Delsarte–Yudin bounds for 31 particles on a circle with the soft-core repulsion 1/(1 + r⁶)

N = 31 classical particles lie on the unit circle in ℝ², and r is the chord between two. The energy E sums 1/(1 + r⁶) over all 465 pairs, and E₀ is its minimum. Particles may coincide.

Bounds are rounded outwards (lower ones down, upper ones up). Gaps and the slack on the trial come from the printed bounds, and shares of the slack are rounded so that they add up.

Write 1/(1 + r⁶) as f(t), with t = x·y = 1 − r²/2. For a pair at the angle θ put P_k(t) = cos kθ. By the addition theorem, each structure factor S_k = 1 + (2/31) Σ_pairs P_k(t) is a sum of squares. For h = Σ c_k P_k,
E = 480.5 c₀ − 15.5 h(1) + Σ_pairs (f − h) + 15.5 Σ_(k≥1) c_k S_k,
so E₀ ≥ 480.5 c₀ − 15.5 h(1) if h ≤ f and c₁, c₂, … ≥ 0. Numerically f = 0.360 + 0.521 P₁ + 0.209 P₂ + 0.00461 P₃ − 0.0585 P₄ − 0.0426 P₅ − 0.0113 P₆ + … The negative P₄ term rules out h = f.

Linear programs find h, and interval arithmetic proves h ≤ f. The dual optimum (uncertified) gives a particle w partners at each contact point t, and its first negative S_k shows the least degree worth trying next.
degree | t (w) with w ≥ 0.01 | f(t) | lower bound | next S_k ≤ −0.002 (k ≤ 31) | seconds
1 | −0.033 (30) | 0.102 | 47.3 | S₂ = −29 | 0.06
2 | −1 (9.3), 0.251 (16.5), 1 (4.2) | 0.015, 0.229, 1 | 125.37 | S₃ = −16 | 0.04
3 | −0.931 (9.2), 0.08 (14.4), 1 (6.4) | 0.017, 0.138, 1 | 132.823 | S₆ = −11 | 0.04
6 | −1 (6.4), −0.738 (2.9), 0.067 (14.3), 1 (6.5) | 0.015, 0.023, 0.133, 1 | 133.014 | S₇ = −6.6 | 0.05
8 | −0.992 (7.8), −0.347 (1.3), 0.036 (14.3), 1 (6.7) | 0.016, 0.049, 0.122, 1 | 133.150 | S₁₀ = −2.3 | 0.05
11 | −0.998 (7.7), −0.765 (0.11), −0.196 (1), 0.018 (14.5), 1 (6.7) | 0.015, 0.022, 0.068, 0.117, 1 | 133.165 | S₁₄ = −0.91 | 0.07
15 | −0.999 (7.7), −0.885 (0.03), −0.569 (0.02), −0.129 (0.56), 0.006 (14.9), 1 (6.7) | 0.015, 0.018, 0.031, 0.08, 0.113, 1 | 133.167 | S₁₈ = −0.27 | 0.06
20 | −1 (7.8), 0 (15.5), 1 (6.8) | 0.015, 0.111, 1 | 133.167 | – | 0.06

The best of 300 descents puts the particles on 4 sites, to within r = 0.02: 3 sites holding 8 and 1 site holding 7. Pairs of sites lie at t = −1 (×1), −0.999 (×1), −0.020 (×2), 0.020 (×2). Its S_k start 0.015, 0.031, 0.12, 31, 0.010, 0.026. Its verified energy gives 133.167 ≤ E₀ ≤ 133.467. Random positions average 167.45, so the correlation energy (the amount that the upper bound saves) is 33.98. Relative to the correlation energy, the gap is 254% at degree 1, 24% at 2, 1.9% at 3, 1.3% at 6, 0.93% at 8, 0.89% at 11, 0.88% at 15 and 0.88% at 20.

A short certificate is exactly
h = 0.30929 + 0.4469 P₁ + 0.1937 P₂ + 0.0427 P₃ + 0.0046 P₆ + 0.0028 P₇,
with h ≤ f proved on 18 subintervals. It has h(1) = 0.99999 against f(1) = 1, so E₀ ≥ 133.114. Its slack on the trial is 0.353. From unrounded values, the S_k supply 84.0% of that, including S₁ (29.9%), S₂ (26.8%), S₃ (22.8%) and S₇ (4.0%). The table shares out the rest, assigning the trial's pairs to the nearest local minimum of f − h.
t | P₁, P₂, P₃, P₆, P₇ | f | h | pairs | share of slack
−0.99 | −0.99, 0.96, −0.911, 0.661, −0.548 | 0.01561 | 0.01545 | 120 | 6.6%
−0.346 | −0.346, −0.761, 0.872, 0.522, 0.62 | 0.04876 | 0.04872 | 0 | 0%
0.035 | 0.035, −0.998, −0.105, −0.978, −0.243 | 0.12211 | 0.12205 | 240 | 9.1%
1 | 1, 1, 1, 1, 1 | 1.00000 | 0.99999 | 105 | 0.3%

The same h gives E₀ ≥ 0.154645N² − 0.499995N for every N.
N | lower | trial's sites × occupancy | upper
29 | 115.556 | 1×8 + 3×7 | 115.909
30 | 124.180 | 2×8 + 2×7 | 124.628
31 | 133.114 | 3×8 + 1×7 | 133.467
32 | 142.3566 | 4×8 | 142.4137
33 | 151.908 | 1×9 + 3×8 | 152.274

Must particles come close? If all pairs have r ≥ r₀, h ≤ f is only needed there, and degree 31 gives E ≥ 133.209 for r₀ = 0.02, E ≥ 133.429 for r₀ = 0.05 and E ≥ 138.53 for r₀ = 0.1. The last exceeds the upper bound, so every ground state has a pair with r < 0.1.